An electron in a plane with charges 4 and −3 at a separation of 0.08: a moment bootstrap for the energy, and which identities to add

An electron moves in the xz plane around two fixed point charges on the z axis: A, of charge 4, at z = −0.04, and B, of charge −3, at z = 0.04. Its distances are a from A and b from B. E is the ground-state energy. In atomic units, without the constant Coulomb energy between A and B,
  H = −∇²/2 + V, with V = 3/b − 4/a.
A large variational calculation gives E ≈ −6.1375 (computed), and the continuum starts at 0. The task is to prove a lower bound without a basis set.

Use the elliptic coordinates λ = 25(a + b)/2 and μ = 25(a − b)/2, and let p = λ² − μ², so that λ ≥ 1, −1 ≤ μ ≤ 1 and V = 175μ/p − 25λ/p. The lowest state is unique and has no nodes, so it is a function of λ and μ. With Δ = ∇²,
  |∇λ|² = 625(λ² − 1)/p, |∇μ|² = 625(1 − μ²)/p, ∇λ·∇μ = 0, Δλ = 625λ/p, Δμ = −625μ/p.

Let ψ be the lowest state, ⟨X⟩ the mean of X with weight |ψ|², and g = ∇ ln ψ. For any function f, ⟨f(H − E)⟩ = 0, which after integrating by parts reads
  ⟨f|g|²/2 + f(V − E) − Δf/4⟩ = 0.
For any vector field Y, integrating by parts gives
  ⟨Y·g + div Y/2⟩ = 0,
where div(h∇v) = ∇h·∇v + hΔv. Here Y and ∇f must stay bounded near the charges, have no jumps, and grow at most like a power, so that no boundary term is left. The bootstrap keeps a few of these identities, forgets that they come from a wave function, and allows any probability distribution of the configuration and of g that satisfies them. The bound is the lowest energy of any allowed distribution. An identity that this distribution already satisfies can't improve it alone. One that it violates may not either, if other distributions tie with it. To prove a bound, add the identities with multipliers, so that f and Y become sums. Completing the square in g gives
  ⟨f(V − E) − Δf/4 + div Y/2 − |Y|²/(2f)⟩ ≤ 0, provided that f ≥ 0.
So if the function in these brackets is nowhere negative with E₀ in place of E, then (E − E₀)⟨f⟩ ≥ 0, and E ≥ E₀. “Proved” means that this was verified rigorously for all configurations by Bernstein subdivision. Proved bounds are rounded down, and the gaps and their percentages come from the bounds and E as printed. Limits are for ε → 0⁺, and a vanishing probability can still add to a mean that is large there. The distributions are rounded, so they meet even the kept identities only to within about 3% of their terms.

Each round scans a list of 29 simple identities for single additions, taking each f with its matching Y. It also looks for groups, by adding all the identities up to some degree and, if they gain, dropping the least useful in turn. It sets aside additions that gain too little, are numerically doubtful, or would bring more than 6 new identities or 17 in all. Of the rest it keeps the one with the largest estimate of ln(old gap/new gap)/(n + 1), even if another has a better bound. Here n is the number of identities added, and the gap is to the computed E. Any other additions shown are picked afterwards, and only if their bounds are worse and don't nearly tie. The tests on the distributions also come afterwards, and play no part in the choice.

Start with (1) and (2):
  (1) f = 1: ⟨|g|²⟩/2 + 175⟨μ/p⟩ − 25⟨λ/p⟩ − E = 0.
  (2) Y = ∇λ: ⟨∇λ·g⟩ + 625⟨λ/p⟩/2 = 0.
With f = 1 and Y = 0.64∇λ, E ≥ −128 is proved, which leaves a gap of 120 to the computed E.
The allowed distribution with the lowest energy is about this one (computed), which no wave function has:
  probability 1 at λ = 1/ε + 1, μ = 0 (far away, in the midplane), with g = −0.64∇λ
  probability 2.6ε at λ = 1, μ = ε − 1 (at A), with g = −0.64∇λ

Round 1. Some of the candidate identities, tested on this distribution with E = −128:
  (3) Y = ∇μ: ⟨∇μ·g⟩ − 625⟨μ/p⟩/2 = 0.
    Here the left side is 0 + 406 ≈ 406.
  (4) Y = μ∇λ: ⟨μ∇λ·g⟩ + 625⟨λμ/p⟩/2 = 0.
    Here the left side is 0 − 406 ≈ −406.
  (5) f = μ²: ⟨μ²|g|²⟩/2 − 625⟨1/p⟩/2 + 625⟨μ²/p⟩ − 25⟨λμ²/p⟩ + 175⟨μ³/p⟩ − E⟨μ²⟩ = 0.
    Here the left side is 0 − 406 + 813 − 33 − 228 + 0 ≈ 146.
  (6) Y = μ²∇λ: ⟨μ²∇λ·g⟩ + 625⟨λμ²/p⟩/2 = 0.
    Here the left side is 0 + 406 ≈ 406.
  (7) f = μ: ⟨μ|g|²⟩/2 + 625⟨μ/p⟩/4 − 25⟨λμ/p⟩ + 175⟨μ²/p⟩ − E⟨μ⟩ = 0.
    Here the left side is 0 − 203 + 33 + 228 + 0 ≈ 58.
Adding identities to those kept so far would give (computed):
  (3): E ≥ −18
  (4): no gain (meaning under about 1% of what is left to gain)
  (5) and (6): E ≥ −49
  (4) and (7): E ≥ −61
Keep (3). With f = 1 and Y = 0.24∇λ + 0.42∇μ, E ≥ −18.1 is proved, which leaves a gap of 12.
The allowed distribution with the lowest energy is about this one (computed), which no wave function has:
  probability 0.76 at λ = 1/ε + 1, μ = 0 (far away, in the midplane), with g = −0.24∇λ − 0.42∇μ
  probability 0.24 at λ = 1, μ = −0.57 (between A and B, 0.017 from A), with g = −0.24∇λ − 0.42∇μ

Round 2. Some of the candidate identities, tested on this distribution with E = −18.1:
  (7) as above.
    Here the left side is −7.5 − 31.7 + 5.1 + 20.2 − 2.5 ≈ −16.4.
  (8) f = λ: ⟨λ|g|²⟩/2 − 625⟨λ/p⟩/4 − 25⟨λ²/p⟩ + 175⟨λμ/p⟩ − E⟨λ⟩ = 0.
    Here the left side tends to +∞.
  (9) Y = λ∇λ: ⟨λ∇λ·g⟩ + 625⟨λ²/p⟩ − 625⟨1/p⟩/2 = 0.
    Here the left side tends to −∞.
  (10) Y = λ∇μ: ⟨λ∇μ·g⟩ − 625⟨λμ/p⟩/2 = 0.
    Here the left side is −63.0 + 63.3 ≈ 0.3.
  (4) as above.
    Here the left side is 0 − 63.3 ≈ −63.3.
Adding identities to those kept so far would give (computed):
  (7) and (8): E ≥ −8.7
  (8) and (9): E ≥ −11.0
  (10): no gain
  (4): no gain
Keep (7) and (8). Leaving one of them out would give, for example (computed):
  (7) alone: no gain
  (8) alone: E ≥ −11.2
With f = 1 + 0.08λ − 0.18μ and Y = 0.2972∇λ + 0.46∇μ, E ≥ −8.9 is proved, which leaves a gap of 2.8.
The allowed distribution with the lowest energy is about this one (computed), which no wave function has:
  probability 0.44 at λ = 6, μ = 1 (on the axis, 0.20 from B), with g = −0.229∇λ − 0.354∇μ
  probability 0.43 at λ = 3.8, μ = −1 (on the axis, 0.11 from A), with g = −0.2∇λ − 0.31∇μ
  probability 0.13 at λ = 1, μ = −0.49 (between A and B, 0.020 from A), with g = −0.254∇λ − 0.394∇μ

Round 3. Some of the candidate identities, tested on this distribution with E = −8.9:
  (6) as above.
    Here the left side is −117 + 74 ≈ −43.
  (11) Y = μ∇μ: ⟨μ∇μ·g⟩ + 625⟨1/p⟩/2 − 625⟨μ²/p⟩ = 0.
    Here the left side is 15.7 + 67.4 − 53.5 ≈ 29.6.
  (5) as above.
    Here the left side is 14.1 − 67.4 + 53.5 − 6.0 − 6.9 + 8.0 ≈ −4.7.
  (4) as above.
    Here the left side is −9.2 − 40.6 ≈ −49.8.
  (12) Y = λμ∇λ: ⟨λμ∇λ·g⟩ + 625⟨λ²μ/p⟩ − 625⟨μ/p⟩/2 = 0.
    Here the left side is −174 − 58 + 32 ≈ −200.
Adding identities to those kept so far would give (computed):
  (11): E ≥ −8.26
  (5) and (6): E ≥ −7.84
  (4): E ≥ −8.19
  (12): E ≥ −8.25
Keep (5) and (6). Leaving one of them out would give, for example (computed):
  (6) alone: E ≥ −8.61
  (5) alone: E ≥ −8.61
With f = 1 + 0.063λ − 0.11μ − 0.07μ² and Y = (0.2753 − 0.027μ²)∇λ + 0.514∇μ, E ≥ −7.87 is proved, which leaves a gap of 1.7.
The allowed distribution with the lowest energy is about this one (computed), which no wave function has:
  probability 0.458 at λ = 5.8, μ = 0.55 (0.21 from B), with g = −0.208∇λ − 0.4∇μ
  probability 0.45 at λ = 4.5, μ = −0.87 (0.15 from A), with g = −0.192∇λ − 0.388∇μ
  probability 0.088 at λ = 1, μ = −0.66 (between A and B, 0.014 from A), with g = −0.238∇λ − 0.465∇μ
  probability 0.004 at λ = 1, μ = 0.9 (between A and B, 0.0040 from B), with g = −0.279∇λ − 0.567∇μ

Round 4. Some of the candidate identities, tested on this distribution with E = −7.87:
  (13) f = λμ: ⟨λμ|g|²⟩/2 + 175⟨λμ²/p⟩ − 25⟨λ²μ/p⟩ − E⟨λμ⟩ = 0.
    Here the left side is −3.8 + 32.8 + 5.9 − 2.8 ≈ 32.1.
  (12) as above.
    Here the left side is 23 − 148 + 30 ≈ −95.
  (11) as above.
    Here the left side is 15.5 + 66.8 − 66.6 ≈ 15.7.
  (10) as above.
    Here the left side is −47.0 + 40.8 ≈ −6.2.
  (14) Y = λμ∇μ: ⟨λμ∇μ·g⟩ + 625⟨λ/p⟩/2 − 625⟨λμ²/p⟩ = 0.
    Here the left side is 13 + 113 − 117 ≈ 9.
  (15) f = λ²: ⟨λ²|g|²⟩/2 + 625⟨1/p⟩/2 − 625⟨λ²/p⟩ − 25⟨λ³/p⟩ + 175⟨λ²μ/p⟩ − E⟨λ²⟩ = 0.
    Here the left side is 335 + 67 − 692 − 124 − 41 + 194 ≈ −261.
  (16) f = λ³: ⟨λ³|g|²⟩/2 + 1875⟨λ/p⟩/2 − 5625⟨λ³/p⟩/4 − 25⟨λ⁴/p⟩ + 175⟨λ³μ/p⟩ − E⟨λ³⟩ = 0.
    Here the left side is 1770 + 340 − 6980 − 630 − 80 + 1030 ≈ −4550.
  (4) as above.
    Here the left side is 14.3 − 40.8 ≈ −26.5.
Adding identities to those kept so far would give (computed):
  (12) and (13): E ≥ −7.66
  (10), (11), (14), (15) and (16): E ≥ −6.88
  (11): E ≥ −7.66
  (4): E ≥ −7.68
Keep (10), (11), (14), (15) and (16). Leaving one of them out would give, for example (computed):
  (10), (11), (14) and (15) alone: E ≥ −7.58
  (10), (11), (14) and (16) alone: E ≥ −7.58
With f = 1 + 0.134λ + 0.004μ − 0.008λ² − 0.075μ² + 0.0002λ³ and Y = (0.2929 − 0.006μ²)∇λ + (0.5294 + 0.05λ + 0.056μ + 0.003λμ)∇μ, E ≥ −6.91 is proved, which leaves a gap of 0.77.
The allowed distribution with the lowest energy is about this one (computed), which no wave function has:
  probability 0.544 at λ = 4, μ = −0.85 (0.13 from A), with g = −0.212∇λ − 0.493∇μ
  probability 0.22 at λ = 4.8, μ = 0.16 (0.19 from B), with g = −0.198∇λ − 0.528∇μ
  probability 0.16 at λ = 14.8, μ = 0.77 (0.56 from B), with g = −0.16∇λ − 0.733∇μ
  probability 0.038 at λ = 1, μ = 0.45 (between A and B, 0.022 from B), with g = −0.262∇λ − 0.545∇μ
  probability 0.038 at λ = 1, μ = −0.82 (between A and B, 0.0072 from A), with g = −0.269∇λ − 0.495∇μ

Round 5. Some of the candidate identities, tested on this distribution with E = −6.91:
  (9) as above.
    Here the left side is −645 + 696 − 65 ≈ −14.
  (17) Y = λ²∇λ: ⟨λ²∇λ·g⟩ + 1875⟨λ³/p⟩/2 − 625⟨λ/p⟩ = 0.
    Here the left side is −5230 + 5510 − 230 ≈ 50.
  (18) Y = λ²∇μ: ⟨λ²∇μ·g⟩ − 625⟨λ²μ/p⟩/2 = 0.
    Here the left side is −174 + 125 ≈ −49.
  (19) f = μ³: ⟨μ³|g|²⟩/2 − 1875⟨μ/p⟩/2 + 5625⟨μ³/p⟩/4 − 25⟨λμ³/p⟩ + 175⟨μ⁴/p⟩ − E⟨μ³⟩ = 0.
    Here the left side is −6 + 95 − 114 + 4 + 13 − 2 ≈ −10.
  (20) Y = λ³∇λ: ⟨λ³∇λ·g⟩ + 1250⟨λ⁴/p⟩ − 1875⟨λ²/p⟩/2 = 0.
    Here the left side is −59200 + 61900 − 1000 ≈ 1700.
  (4) as above.
    Here the left side is 43.7 − 56.0 ≈ −12.3.
  (21) Y = μ²∇μ: ⟨μ²∇μ·g⟩ + 625⟨μ/p⟩ − 1875⟨μ³/p⟩/2 = 0.
    Here the left side is −12.9 − 63.7 + 76.0 ≈ −0.6.
  (22) Y = λ³∇μ: ⟨λ³∇μ·g⟩ − 625⟨λ³μ/p⟩/2 = 0.
    Here the left side is −1000 + 4 ≈ −1000.
  (13) as above.
    Here the left side is −11.1 + 34.7 + 10.0 + 0.9 ≈ 34.5.
  (12) as above.
    Here the left side is 39 − 249 + 32 ≈ −178.
Adding identities to those kept so far would give (computed):
  (9): E ≥ −6.86
  (4): E ≥ −6.80
  (21): no gain
  (17), (18), (19), (20) and (22): E ≥ −6.56
  (12) and (13): E ≥ −6.78
Keep (17), (18), (19), (20) and (22). Leaving one of them out would give, for example (computed):
  (17), (18), (19) and (20) alone: E ≥ −6.61
  (17), (18), (19) and (22) alone: E ≥ −6.70
With f = 1 + 0.2468λ + 0.032μ − 0.0255λ² − 0.016μ² + 0.00078λ³ − 0.03μ³ and Y = (0.3604 − 0.002λ² − 0.008μ² + 0.0001λ³)∇λ + (0.5394 + 0.117λ + 0.125μ − 0.011λ² + 0.014λμ + 0.0003λ³)∇μ, E ≥ −6.59 is proved, which leaves a gap of 0.45.

With 17 identities, the gap is 0.37% of the first one, and 7.4% of the binding energy.